A metal ion with 6 nuclei, in a field

An electron spin 1/2 has H = 100 Sᶻ + Σ A S·I (model values, MHz) with 4 × ¹⁴N (I = 1, A = 20), 1 × ¹⁹F (I = 1/2, A = 1) and 1 × ⁵¹V (I = 7/2, A = −50). Bound the lowest energy E at M = Sᶻ + Σ Iᶻ = −11/2, −1/2 and 5/2.

Bounds are rounded outwards (lower ones down, upper ones up), and the pieces' minima and the coefficients in Hψ/ψ are rounded down. Gains and percentages come from the printed bounds.

A star of bonds has no sign problem, so by Perron–Frobenius each group's total spin K is maximal in the lowest state, K = (4, 1/2, 7/2). Give each a piece A S·K + βSᶻ − μm, with m = Sᶻ + Kᶻ. These sum to H − μM if Σβ = 100 + 2μ, and then E ≥ μM + the sum of their minima. Their lower Breit–Rabi levels are −A/4 − μm − ½√(A²(K+½)² + 2Aβm + β²), or AK/2 ± β/2 − μm in the stretched states m = ±(K+½). With μ = 0, β = (97, 3, 0) gives E ≥ −93.161 − 1.832 − 87.500 = −182.493 at every M.

Barta's bound is E ≥ min Hψ/ψ for any ψ > 0, with the off-diagonal elements made negative. View a group as 2K qubits with n up, and take ψ = Π zⁿ. To the diagonal energy, flip-flops add −Σ|A|z(2K − n)/2 with the electron up, and −Σ|A|n/(2z) with it down.

M = −11/2. The basis state Sᶻ = −1/2, Kᶻ = (−1, −1/2, −7/2) gives E ≤ −(100 − 20×1 − 1×1/2 + 50×7/2)/2 = −127.25. With μ = −11 the minima are:
  A = 20, β = 152.9, at m = −3/2: −5 − 16.5 − ½√(90² − 9174 + 152.9²) ≥ −96.174
  A = 1, β = −10.4, at m = −1 (stretched): 0.25 + 5.2 − 11 ≥ −5.550
  A = −50, β = −64.5, at m = −3: 12.5 − 33 − ½√(200² − 19350 + 64.5²) ≥ −99.257
So E ≥ −96.174 − 5.550 − 99.257 + 60.5 = −140.481. With z = (1.49, 0.0309, 0.6), Hψ/ψ is at least:
  electron up, Σn = 2: −126.966 + 24.9n₁ + 0.515n₂ − 10n₃, least at (0, 0, 2): −146.966
  electron down, Σn = 3: −97.25 − 16.712n₁ − 16.682n₂ − 16.667n₃, least at (3, 0, 0): −147.386
So E ≥ −147.386 by Barta. Diagonalizing 12 states certifies [−140.2743, −140.2742], with ⟨Kᶻ⟩ ≈ (−1.37, −0.50, −3.21).

M = −1/2. The basis state Sᶻ = −1/2, Kᶻ = (4, −1/2, −7/2) gives E ≤ −(100 + 20×4 − 1×1/2 + 50×7/2)/2 = −177.25. With μ = −6.57 the minima are:
  A = 20, β = 135.86, at m = 5/2: −5 + 16.425 − ½√(90² + 13586 + 135.86²) ≥ −88.755
  A = 1, β = −6, at m = −1 (stretched): 0.25 + 3 − 6.57 ≥ −3.320
  A = −50, β = −43, at m = −3: 12.5 − 19.71 − ½√(200² − 12900 + 43²) ≥ −92.283
So E ≥ −88.755 − 3.320 − 92.283 + 3.285 = −181.073. With z = (1.8, 0.033, 1), Hψ/ψ is at least:
  electron up, Σn = 7: −221.767 + 28n₁ + 0.516n₂, least at (0, 0, 7): −221.767
  electron down, Σn = 8: −97.25 − 15.556n₁ − 15.652n₂, least at (7, 1, 0): −221.794
So E ≥ −221.794 by Barta. Diagonalizing 31 states certifies [−181.0580, −181.0579], with ⟨Kᶻ⟩ ≈ (3.90, −0.50, −3.41).

M = 5/2. The basis state Sᶻ = −1/2, Kᶻ = (4, 1/2, −3/2) gives E ≤ −(100 + 20×4 + 1×1/2 + 50×3/2)/2 = −127.75. With μ = 11 the minima are:
  A = 20, β = −6, at m = 7/2: −5 − 38.5 − ½√(90² − 840 + 6²) ≥ −86.209
  A = 1, β = 11, at m = 0: −0.25 − ½√(1² + 11²) ≥ −5.773
  A = −50, β = 117, at m = −1: 12.5 + 11 − ½√(200² + 11700 + 117²) ≥ −104.357
So E ≥ −86.209 − 5.773 − 104.357 + 27.5 = −168.839. With z = (2.16, 62.2, 2.26), Hψ/ψ is at least:
  electron up, Σn = 10: −502.15 + 31.6n₁ + 31.6n₂ + 31.5n₃, least at (3, 0, 7): −186.85
  electron down, Σn = 11: −97.25 − 14.63n₁ − 0.509n₂ + 13.938n₃, least at (8, 1, 2): −186.923
So E ≥ −186.923 by Barta. Diagonalizing 24 states certifies [−159.204, −159.203], with ⟨Kᶻ⟩ ≈ (3.73, 0.50, −1.35).

Each bound's distance from the upper end of E's enclosure, relative to that end's gain below the basis state. The last two bounds optimize a log ψ that is quadratic in the n's:
M | gain | pieces | Barta | quadratic, lower | quadratic, upper
−11/2 | 13.0242 | 1.6% | 55% | −140.2807 (0.050%) | −140.2742 (<0.01%)
−1/2 | 3.8079 | 0.40% | 1070% | −181.39 (8.7%) | −181.0525 (0.14%)
5/2 | 31.453 | 31% | 88% | −164.44 (17%) | −159.133 (0.22%)